Lehmann's bounds on two ³A₁′ levels of two electrons on six charges 1/2 (centred trigonal bipyramid, R = 3 bohr)

Two electrons move in the continuum around fixed point charges: X(2) and X(3) are the poles of a trigonal bipyramid and X(4), X(5) and X(6) its equator, all at a distance R from X(1) at its centre, where R = 3. In atomic units Ĥ = h₁ + h₂ + 1/r₁₂, with h = −∇²/2 − (1/2)/r_X(1) − (1/2)/r_X(2) − (1/2)/r_X(3) − (1/2)/r_X(4) − (1/2)/r_X(5) − (1/2)/r_X(6). Energies omit the Coulomb energy among the centres, 5·(1/4)/3 + 6·(1/4)/4.243 + 3·(1/4)/5.196 + (1/4)/6 ≈ 0.956. The point group is D3h, with X(1) at (0, 0, 0), X(2) at (0, 0, 3.00) and X(4) at (3.00, 0, 0) and the others placed by symmetry. In the sector ³A₁′ (totally symmetric), the levels are E₀ ≤ E₁ ≤ …, with each multiplet counted once. Enclose the lowest few together.

Energy bounds are rounded outwards (lower ones and ρ down, upper ones up), and certified gaps are rounded up. The height above E₀ and its percentage come from the printed bounds.

The states of h below −0.232 are counted by the eigenvalues above 1 of its Birman–Schwinger kernel. Expanding that in 1224 Sturmians, with a bound on the rest, shows that eigenvalue number 27 is at most 0.956, so there are only 26: 6×a₁′ + 3×a₂″ + 5×e′ + 3×e″ + a₂′. Gaussian orbitals |i⟩ approximate those, and a₁′ + e′ + e″ more, marked °, allow for correlation. Bounds on their residuals prove h ≥ Σ eᵢ|i⟩⟨i| − 0.232(1 − P), where P projects on all 31. These are the main ones used below, with their radius about the centre of charge, their mean inverse distance from each kind of centre (which shows where they sit) and their e:

orbital | √⟨r²⟩ | ⟨1/r_X(1)⟩ | ⟨1/r_X(2)⟩ | ⟨1/r_X(4)⟩ | e
1a₁′ | 2.35 | 0.64 | 0.33 | 0.33 | −0.9228
1e′ | 3.44 | 0.35 | 0.25 | 0.36 | −0.6578
2a₁′ | 4.11 | 0.33 | 0.40 | 0.24 | −0.5205
3a₁′ | 4.4 | 0.39 | 0.23 | 0.29 | −0.5049
2e′ | 4.6 | 0.26 | 0.21 | 0.26 | −0.4291
4a₁′ | 7.4 | 0.22 | 0.17 | 0.19 | −0.3024
5a₁′ | 7.4 | 0.18 | 0.17 | 0.16 | −0.2785
6a₁′ | 7.9 | 0.16 | 0.16 | 0.16 | −0.2641
7a₁′° | 6.1 | 0.53 | 0.22 | 0.31 | −0.1500

Without repulsion a configuration has its bare energy, the sum of its e. A state with an electron outside P is only known to lie above −0.9228 − 0.232 = −1.1548, a ceiling on every bound from these orbitals. Bazley's projection restores part of the repulsion: by Cauchy–Schwarz, 1/r₁₂ is at least the operator that is (Q r₁₂ Q)⁻¹ on a set Q of configurations and 0 elsewhere, so that replacement lowers every level.

Alone in Q, a configuration is lifted by 1/⟨r₁₂⟩, which is less than its true ⟨1/r₁₂⟩, while the others stay at their bare energies. The lowest few are:

sector | configuration | bare | ⟨r₁₂⟩ | bare + 1/⟨r₁₂⟩ | ⟨1/r₁₂⟩
³A₁′ | 1a₁′ 2a₁′ | −0.9228 − 0.5205 = −1.4433 | 4.477 | −1.22 | 0.255
³A₁′ | 1a₁′ 3a₁′ | −0.9228 − 0.5049 = −1.4277 | 4.670 | −1.21 | 0.246
³A₁′ | 1a₁′ 4a₁′ | −0.9228 − 0.3024 = −1.2252 | 7.217 | −1.09 | 0.171
³A₁′ | 1a₁′ 5a₁′ | −0.9228 − 0.2785 = −1.2013 | 7.266 | −1.06 | 0.163
³A₁′ | 1a₁′ 6a₁′ | −0.9228 − 0.2641 = −1.1869 | 7.712 | −1.06 | 0.155
³A₁′ | 1e′ 2e′ | −0.6578 − 0.4291 = −1.0869 | 6.236 | −0.93 | 0.181
³A₁′ | 1a₁′ 7a₁′° | −0.9228 − 0.1500 = −1.0728 | 5.588 | −0.89 | 0.259

That projection supplies a ρ ≤ Eₙ. Take the lowest n Ritz functions ψ of K correlated Gaussians, with upper bounds λ and residuals r = (Ĥ − λ)ψ. If their matrix of (Ĥ − x)(Ĥ − ρ) has k negative eigenvalues, then at least k levels lie between x and ρ, so Eₙ₋ₖ > x. That is Lehmann's bound. Even with half its kinetic energy, h is certified to stay above −1.11. So with T the electrons' kinetic energy and any s > 0, Ĥ + c ≥ (T + s)/2 for c = 2.22 + s/2. Dividing the product by Ĥ + c gives a weighted bound, in which (ρ + c)μ takes the place of ‖r‖² when x is near λ, for a certified μ ≥ 2⟨r|(T + s)⁻¹|r⟩. For comparison, "one by one" estimates the gap from applying that to single functions from the top down, each taking as its ρ the better of the result for the level above and Bazley's bound on it.

³A₁′ has 7·6/2 (a₁′⊗a₁′) + 3·2/2 (a₂″⊗a₂″) + 6·5/2 (e′⊗e′) + 4·3/2 (e″⊗e″) = 45 configurations. With Q made from the lowest orbitals:

orbitals | size of Q | E₀ ≥ | E₁ ≥ | E₂ ≥
5 | 1 | −1.4277 | −1.2252 | −1.2200
8 | 4 | −1.2252 | −1.2219 | −1.2102
13 | 7 | −1.2252 | −1.2198 | −1.2091
18 | 19 | −1.2190 | −1.2074 | −1.1869
26 | 31 | −1.2189 | −1.2069 | ceiling
27 | 37 | −1.2183 | −1.2063 | ceiling
31 | 45 | −1.2182 | −1.2059 | ceiling

Take n = 2, ρ = −1.155, s = 0.5 and c = 2.47. In brackets is each Ritz value's gap to its weighted lower bound, with both rounded outwards:

K | λ₀ | λ₁ | seconds
4 | −1.196 (0.955) | −1.169 (0.528) | 0.9
8 | −1.204 (0.493) | −1.189 (0.332) | 1.7
16 | −1.2102 (0.1535) | −1.1977 (0.1468) | 3.9
32 | −1.2128 (0.0358) | −1.1999 (0.0412) | 14
64 | −1.2133 (0.0056) | −1.2006 (0.0084) | 41
128 | −1.21339 (0.00089) | −1.2007 (0.0014) | 170

At K = 128, the certified gaps compare with the estimates from the matrix's diagonal alone:

level | ‖r‖²/(ρ − λ) | unweighted gap | μ(ρ + c)/(ρ − λ) | weighted gap | one by one
E₀ | 0.00560/0.05839 ≈ 0.096 | 0.14 | 3.91×10⁻⁵·1.315/0.05839 ≈ 0.00088 | 0.00089 | 0.0044
E₁ | 0.00678/0.0457 ≈ 0.15 | 0.11 | 4.73×10⁻⁵·1.315/0.0457 ≈ 0.0014 | 0.0014 | 0.0014

Unweighted, λ − ‖r‖²/(ρ − λ) is lower for the top function (about −1.35) than for the first (−1.31), and counting down from ρ gives the lowest bound to E₀.

level | leading configurations (uncertified) | best enclosure | height above E₀
E₀ | 1a₁′ 2a₁′ 52%, 1a₁′ 3a₁′ 37% | [−1.21428, −1.21339] | —
E₁ | 1a₁′ 3a₁′ 53%, 1a₁′ 2a₁′ 39% | [−1.2021, −1.2007] | [0.01129, 0.01358] (±9.2%)